Ranking 4 shapes of H₆⁵⁺

Shape I: Sites 1–6 are fixed at (0,0,1), (0,1,2), (0,2,1), (1,0,0), (1,0,2) and (2,1,2), in units of 3.5/√2.
Shape II: Sites 1–6 are fixed at (0,0,1), (1,0,0), (1,1,1), (2,0,1), (2,1,0) and (3,1,1), in units of 3.5/√2.
Shape III: Sites 1–6 are fixed at (0,0,2), (0,1,1), (0,2,0), (0,2,2), (1,1,2) and (2,2,2), in units of 3.5/√2.
Shape IV: Sites 1–6 are fixed at (0,0,0), (0,0,2), (0,1,1), (1,0,1), (1,1,2) and (2,2,2), in units of 3.5/√2.
Each site holds a proton. An electron in ℝ³ has H = −½Δ − Σ Zᵢ/rᵢ in atomic units, Zᵢ being the 6 charges and rᵢ its distances to them. How do I, II, III and IV rank by the ground energy E, and by E + U with the nuclear repulsion U?

Bounds are rounded outwards (lower ones down, upper ones up). Differences and the percentage come from the printed bounds.

First, each one's point group, its repulsion, and the upper bound from an atomic orbital exp(−Zᵢrᵢ) on the best site:
I (C₃): U = 6/3.5 + 3/√24.5 + 6/√36.75 is in [3.310120, 3.310121]. Site 1 feels the potential 3/3.5 + 1/4.95 + 1/6.06 ≈ 1.22, and gives E ≤ −1.72.
II (C₂): U = 10/3.5 + 2/√24.5 + 2/√36.75 + 1/√61.25 is in [3.718893, 3.718894]. Site 3 feels the potential 4/3.5 + 1/4.95 ≈ 1.34, and gives E ≤ −1.84.
III (Cs): U = 7/3.5 + 3/√24.5 + 2/√36.75 + 3/7 is in [3.364577, 3.364578]. Site 2 feels the potential 4/3.5 + 1/6.06 ≈ 1.31, and gives E ≤ −1.80.
IV (Cs): U = 9/3.5 + 1/√24.5 + 3/√36.75 + 1/7 + 1/√73.5 is in [3.527830, 3.527831]. Site 3 feels the potential 4/3.5 + 1/6.06 ≈ 1.31, and gives E ≤ −1.80.

By Lieb's monotonicity theorem, E can't fall if none of the 15 distances shrinks.
E(II) ≤ E(IV): sending II's sites 1–6 to IV's 1, 3, 4, 2, 5, 6 stretches R₁₆ from 7.83 to 8.57, R₃₆ from 4.95 to 6.06 and R₄₆ from 3.5 to 7.

Write E = −k²/2. Relative to −½Δ + k²/2, each k/rᵢ has the eigenvalue 1/n on the nth shell of Sturmians (hydrogen orbitals with exponent k) about its site. Raising these to 1/(N+1) past shell N can only strengthen the attraction, and dropping them only weaken it, so finite matrices enclose E (Birman–Schwinger). The table has these enclosures, and how many of the 6 pairs they order.
N | I | II | III | IV | by E | by E+U | time
2 | [−3.56, −0.95] | [−3.57, −1.08] | [−3.57, −0.99] | [−3.57, −1.06] | 0 | 0 | 50 ms
4 | [−2.13, −1.51] | [−2.21, −1.73] | [−2.16, −1.56] | [−2.20, −1.67] | 0 | 0 | 60 ms
6 | [−1.93, −1.79] | [−2.073, −1.980] | [−1.98, −1.84] | [−2.04, −1.89] | 1 | 3 | 0.2 s
8 | [−1.892, −1.848] | [−2.053, −2.022] | [−1.943, −1.901] | [−2.005, −1.965] | 6 | 5 | 0.7 s
10 | [−1.883, −1.860] | [−2.048, −2.032] | [−1.935, −1.913] | [−1.998, −1.978] | 6 | 5 | 2.5 s

N = 10 leaves open I/III in E + U. The ground state is invariant under its point group, and the same shells give a floor ρ under the second invariant level. So an invariant Gaussian trial function with variance σ² has Temple's E ≥ ⟨H⟩ − σ²/(ρ − ⟨H⟩).
I: 226 functions (5.4 s) give E ≤ ⟨H⟩ ≤ −1.8740511 and σ² ≤ 3.08×10⁻⁵; with ρ = −1.53, E(I) ≥ −1.8740511 − 3.08×10⁻⁵/0.3440511 ≥ −1.874141.
III: 390 functions (10 s) give E ≤ ⟨H⟩ ≤ −1.9268377 and σ² ≤ 2.47×10⁻⁵; with ρ = −1.66, E(III) ≥ −1.9268377 − 2.47×10⁻⁵/0.2668377 ≥ −1.926931.

With the best bounds above, the differences in E are IV − II in [0.034, 0.070], III − IV in [0.051, 0.072] and I − III in [0.05269, 0.05288]. So II < IV < III < I. The widest enclosure is 13% of the least difference between II and I, 0.157859. The differences in E + U are III − I in [0.00157, 0.00177], IV − III in [0.092, 0.113] and II − IV in [0.121, 0.158]. So I < III < IV < II.